Gap of a valence-bond solid of spins 3/2 and 1

An infinite chain repeats the sites A, B, C, D, E, of spins 3/2, 1, 3/2, 3/2, 3/2. H = Σhᵢ has P(5/2) on AB, P(5/2) on BC, P(2) + P(3) on CD, P(3) on DE and P(2) + P(3) on EA, where P(J) projects two neighbours on total spin J. Bound the bulk gap Δ.

All bounds are rounded outwards (lower ones down, upper ones up). The percentage width comes from the printed bounds, as does the percentage after “at least”, which is rounded down.

The ground state Ω has n = 1, 1, 2, 1, 2 spin-½ singlets on AB, BC, CD, DE, EA, which caps J at 3/2, 3/2, 1, 2, 1, and is unique by the AKLT argument. With x = Sᵢ·Sᵢ₊₁:
AB, BC: J = 1/2, 3/2, 5/2 has x = −5/2, −1, 3/2, so h = (2x + 5)(x + 1)/20
CD, EA: J = 0, 1, 2, 3 has x = −15/4, −11/4, −3/4, 9/4, so h = −(4x + 15)(4x + 11)(x − 3)/360
DE: J = 0, 1, 2, 3 has x = −15/4, −11/4, −3/4, 9/4, so h = (4x + 15)(4x + 11)(4x + 3)/5760

Upper bounds. The single mode ΣuᵢSᵢᶻΩ is orthogonal to Ω. Sᵢᶻ raises a bond's total spin J by at most 1, so the bond costs K|uᵢ − uᵢ₊₁|², with K the product of the top J's probability, the mean squared matrix element and the first penalty. Correlations are ⟨SᵢᶻSⱼᶻ⟩ = (Sᵢ+1)(Sⱼ+1)/3 times −n/(n+2) for each bond between.
bond | J: probability | squared element | K | −n/(n+2)
AB | 1/2: 4/9, 3/2: 5/9 | 3/2 → 5/2: 3/10 | 1/6 | −1/3
BC | 1/2: 4/9, 3/2: 5/9 | 3/2 → 5/2: 3/10 | 1/6 | −1/3
CD | 0: 3/8, 1: 5/8 | 1 → 2: 2/3 | 5/12 | −1/2
DE | 0: 1/6, 1: 5/12, 2: 5/12 | 2 → 3: 7/20 | 7/48 | −1/3
EA | 0: 3/8, 1: 5/8 | 1 → 2: 2/3 | 5/12 | −1/2
For uᵢ = (−1)ⁱ a cell has energy 21/4 and squared norm 5887/321, so Δ ≤ 963/3364. Multiplying uᵢ by 0, 3, 0, 2, 2 on A, B, C, D, E changes these to 26/3 and 10138/321, so Δ ≤ 0.275. Optimizing a plane wave that alters Ω's matrix-product tensors on 1, 2, 3, 4 sites (16, 60, 202, 646 parameters, 1 s) gives Δ ≤ 0.275, 0.2475, 0.2461, 0.24596 at a phase per cell of π. On 3 sites, waves with Sᶻ = 0, 1, 2 give 0.2461, 0.2461, 0.606.

On three sites the penalized spins of the two bonds overlap by 6j symbols. The lowest sectors of h₁ + h₂ with several states in which both bonds can be penalized:
sites | total spin | bond spins | overlaps | least nonzero level
ABC | 1 | 5/2 × 5/2 | [[1/10]] | 9/10
ABC | 2 | 5/2 × 5/2 | [[3/10]] | 7/10
ABC | 3 | 5/2 × 5/2 | [[3/5]] | 2/5
BCD | 1 | 5/2 × 2 | [[√5/10]] | 20E² − 40E + 19 = 0, E = (10 − √5)/10
BCD | 2 | 5/2 × 2,3 | [[√35/10,√2/10]] | (E − 1)(100E² − 200E + 63) = 0, E = (10 − √37)/10
BCD | 3 | 5/2 × 2,3 | [[2√5/5,√5/5]] | 1
CDE | 3/2 | 2,3 × 3 | [[√35/20], [1/20]] | 7/10
CDE | 5/2 | 2,3 × 3 | [[√10/5], [1/5]] | (E − 1)(25E² − 50E + 14) = 0, E = (5 − √11)/5
CDE | 7/2 | 2,3 × 3 | [[√3/2], [1/2]] | 1
EAB has the same least levels as BCD.
DEA has the same least levels as CDE.
Over all sectors, listed or not, the nonzero levels are at least 2/5 on ABC; 0.3917 on BCD and EAB; 0.3366 on CDE and DEA. As H² ≥ Σ(hᵢ + hᵢ₊₁)² − Σhᵢ², and h² is at most its largest weight times h, H² ≥ γH holds with γ, set by DE, equal to 0.3366 + 0.3366 − 1, which is not positive.

Lower bounds. Let εₘ be the least nonzero level of m consecutive terms with open ends. Terms more than 1 apart commute, so their products are ≥ 0, and ‖h‖ ≤ 1. Squaring the block and adding its translates, as Knabe did, then gives Δ ≥ (mεₘ − 1)/(m − 1). Gosset and Mozgunov's weights j(m + 1 − j) on the terms give (28/27)(ε₆ − 3/28) at m = 6. More flexibly, a semidefinite program makes Σᵢⱼhᵢhⱼ/(m − |i − j|) − γΣhᵢ/m + Y⊗1 − 1⊗Y ≥ 0 on the block, where Y acts on the excited states of m − 1 terms, within each total spin. Over all translates Y cancels and only distant products are missing, so H² ≥ γH and Δ ≥ γ.
m | largest matrix | εₘ ≥ | its total spin and sites | Knabe | Gosset–Mozgunov | unknowns in Y | γ | seconds
2 | 4 | 0.3366 | 5/2, CDE | none | none | 7 | fails (≈ −0.26) | 0.04
3 | 11 | 0.3168 | 1, CDEA | none | 7/300 | 70 | 0.177 | 0.1
4 | 30 | 0.2887 | 2, BCDEA | 0.0516 | 0.105 | 687 | 0.2416 | 0.6
5 | 100 | 0.2770 | 2, BCDEAB | 0.0962 | 0.146 | 6995 | 0.24501 | 53
6 | 336 | 0.2728 | 5/2, ABCDEAB | 0.127 | 0.171 | – | not run | 1

What mattered at m = 4. Each version of that inequality is limited by a worst block state (uncertified), whose products at distance 0, 1, … add up to about the best γ, in units of its energy. With Y = 0 it has 16, 34, 34, 16% of its energy on successive terms (averaged over degenerate states), whereas Y forces equal shares, on average over where the block starts.
version | % of its energy in the leading parts of h | products by distance | γ
Y = 0 | DE(3): 37, CD(2): 24, EA(2): 24, AB(5/2): 7, the rest: 8 | 1.0000, −1.0055, 0.0998, 0.0013 | 0.0956
no products beyond distance 1 | DE(3): 25, CD(2): 21, EA(2): 21, AB(5/2): 16, the rest: 17 | 1.0000, −0.9695 | 0.0305
full | DE(3): 25, CD(2): 21, EA(2): 21, AB(5/2): 16, the rest: 17 | 1.000, −0.852, 0.091, 0.002 | 0.2416

So 0.24501 ≤ Δ ≤ 0.24596, a width of 0.39% of the upper bound. The bound from the best explicit u above is too high by at least 11%.